Three lower bounds compared for a well between two plateaus

(a) A particle on the line has H = −d²/dx² + V with V = 4 tanh⁴x + (1/2) tanh x (ħ²/2m = 1). E₀ is its lowest energy. Bound E₀ by a solvable potential, by a factorization and by Temple's inequality.
(b) As in (a), with V = 4 tanh⁴x + 4 tanh x.

Bounds are rounded outwards (lower ones down, upper ones up), and energy variances are rounded up. Gaps, percentages and ratios of misses come from the rounded numbers as printed.

(a) Put t = tanh x ∈ (−1, 1), so that t′ = 1 − t² and V = 4t⁴ + t/2, which tends to 7/2 on the left and 9/2 on the right.

The Rosen–Morse potential V₀ = 2t² + t/2 has levels eₙ = 2 − (1 − n)² − (1/16)/(1 − n)² while 1 − n > 1/2, and a continuum from 3/2. Since
  V − V₀ + 1/4 = 4t⁴ − 2t² + 1/4 = 4(t² − 1/4)² ≥ 0
min–max gives E₀ ≥ 15/16 − 1/4 = 11/16.

For real W(x), integrating ‖ψ′ + Wψ‖² by parts gives H = A†A + U, with A = d/dx + W and U = V + W′ − W². As A†A ≥ 0, E₀ ≥ inf U, and a number lies under U if the difference can be written with no negative term. With W = kt³ + bt + a, U = −k²t⁶ + (−2bk − 3k + 4)t⁴ − 2akt³ + (−b² − b + 3k)t² + (1/2 − 2ab)t + b − a², and inf U is largest near a = 0.201, b = 1.07 and k = 0.610. For W = 3t³/5 + 16t/15 + 1/5,
  W′ = −9t⁴/5 + 11t²/15 + 16/15 and W² = 9t⁶/25 + 32t⁴/25 + 6t³/25 + 256t²/225 + 32t/75 + 1/25
  U = −9t⁶/25 + 23t⁴/25 − 6t³/25 − 91t²/225 + 11t/150 + 77/75
  U − 24/25 = (t − 2/3)²[(t + 1/2)²[(1 − t)(9t/25 + 12/25) + 433/8900] + (54/445)(t + 91/360)²] + (27/4000)(t + 22/27)² ≥ 0
so E₀ ≥ 24/25 = 0.96.

Let E₁ be the bottom of the rest of the spectrum. The Rosen–Morse potential V₀ = 6t² + t/2 has levels eₙ = 6 − (2 − n)² − (1/16)/(2 − n)² while 2 − n > 1/2, and a continuum from 11/2. Since
  V − V₀ + 9/4 = 4t⁴ − 6t² + 9/4 = 4(t² − 3/4)² ≥ 0
min–max gives E₁ ≥ 79/16 − 9/4 = 43/16 > 8/3. If E₁ ≥ ρ, then (H − E₀)(H − ρ) ≥ 0, so a state of mean energy η < ρ and variance σ² gives Temple's bounds η − σ²/(ρ − η) ≤ E₀ ≤ η.

For ψ = φ = e^(−x/8) (sech x)^(5/4), (H − 79/64)ψ = (4t⁴ − 45t²/16 + 3t/16)φ. Averaging over the normalized φ², (n + 5/2)⟨tⁿ⁺¹⟩ = n⟨tⁿ⁻¹⟩ − (1/4)⟨tⁿ⟩, so ⟨t⟩ = −1/10, ⟨t²⟩ = 41/140, ⟨t³⟩ = −17/280, ⟨t⁴⟩ = 13/80, ⟨t⁵⟩ = −127/2912, ⟨t⁶⟩ = 3197/29120 and ⟨t⁸⟩ = 1361/16640. Then
  (ψ, (H − 79/64)ψ) = ⟨4t⁴ − 45t²/16 + 3t/16⟩ = 13/20 − 369/448 − 3/160 = −431/2240
  ‖(H − 79/64)ψ‖² = ⟨16t⁸ − 45t⁶/2 + 3t⁵/2 + 2025t⁴/256 − 135t³/128 + 9t²/256⟩ = 1361/1040 − 28773/11648 − 381/5824 + 5265/4096 + 459/7168 + 369/35840 = 7069/53248
so η = 79/64 − 431/2240 = 1167/1120 and σ² = 7069/53248 − (431/2240)² < 0.0958. Thus E₀ ≥ 1167/1120 − 0.0958/(8/3 − 1167/1120) > 0.982.

So 0.982 ≤ E₀ ≤ 1.042, a gap of 5.3% of the zero-point energy (1.14). Numerically (uncertified) E₀ ≈ 1.0222. On the same scale the lower bounds 0.687, 0.960 and 0.982 miss it by 29%, 5.5% and 3.5%, and the upper by 1.7%. Here Temple's inequality comes 0.0622/0.0402 ≈ 1.5 times closer than the factorization.

(b) Put t = tanh x ∈ (−1, 1), so that t′ = 1 − t² and V = 4t⁴ + 4t, which tends to 0 on the left and 8 on the right.

The Rosen–Morse potential V₀ = 104t²/25 + 96t/25 has levels eₙ = 104/25 − (8/5 − n)² − (2304/625)/(8/5 − n)² while 8/5 − n > 4√3/5, and a continuum from 8/25. Since
  V − V₀ + 5/4 = 4t⁴ − 104t²/25 + 4t/25 + 5/4 = 4(t² − 11/20)² + (6/25)(t + 1/3)² + 1/75 ≥ 0
min–max gives E₀ ≥ 4/25 − 5/4 = −109/100.

With W = kt² + bt + a, U = (4 − k²)t⁴ − (2bk + 2k)t³ − (2ak + b² + b)t² + (−2ab + 2k + 4)t + b − a², and inf U is largest near a = 1.15, b = 0.684 and k = −1.23. For W = −5t²/4 + 5t/8 + 9/8,
  W′ = 5t³/2 − 5t²/8 − 5t/2 + 5/8 and W² = 25t⁴/16 − 25t³/16 − 155t²/64 + 45t/32 + 81/64
  U = 39t⁴/16 + 65t³/16 + 115t²/64 + 3t/32 − 41/64
  U + 13/20 = (39/16)(t² + 5t/6 + 1/50)² + (1/150)(t + 15/16)² + 813/320000 ≥ 0
so E₀ ≥ −13/20 = −0.65.

The Rosen–Morse potential V₀ = 70t²/9 + 28t/9 has levels eₙ = 70/9 − (7/3 − n)² − (196/81)/(7/3 − n)² while 7/3 − n > √14/3, and a continuum from 14/3. Since
  V − V₀ + 14/3 = 4t⁴ − 70t²/9 + 8t/9 + 14/3 = (t + 1)[(t + 1)[4(t − 1)² + 2/9] + 4/9] ≥ 0
min–max gives E₁ ≥ 167/36 − 14/3 = −1/36 > −1/16.

For ψ = φ = e^(−3x/2) sech²x, (H + 1/4)ψ = (4t⁴ − 6t² − 2t)φ. Averaging over the normalized φ², (n + 4)⟨tⁿ⁺¹⟩ = n⟨tⁿ⁻¹⟩ − 3⟨tⁿ⟩, so ⟨t⟩ = −3/4, ⟨t²⟩ = 13/20, ⟨t³⟩ = −23/40, ⟨t⁴⟩ = 21/40, ⟨t⁵⟩ = −31/64, ⟨t⁶⟩ = 29/64 and ⟨t⁸⟩ = 259/640. Then
  (ψ, (H + 1/4)ψ) = ⟨4t⁴ − 6t² − 2t⟩ = 21/10 − 39/10 + 3/2 = −3/10
  ‖(H + 1/4)ψ‖² = ⟨16t⁸ − 48t⁶ − 16t⁵ + 36t⁴ + 24t³ + 4t²⟩ = 259/40 − 87/4 + 31/4 + 189/10 − 69/5 + 13/5 = 7/40
so η = −1/4 − 3/10 = −11/20 and σ² = 7/40 − (3/10)² = 17/200. Thus E₀ ≥ −11/20 − (17/200)/(−1/16 + 11/20) = −113/156 > −0.725.

So −0.650 ≤ E₀ ≤ −0.550, a gap of 17% of the binding energy. Numerically (uncertified) E₀ ≈ −0.5774. On the same scale the lower bounds −1.090, −0.650 and −0.725 miss it by 89%, 13% and 26%, and the upper by 4.7%. Here the factorization comes 0.1476/0.0726 ≈ 2.0 times closer than Temple's inequality.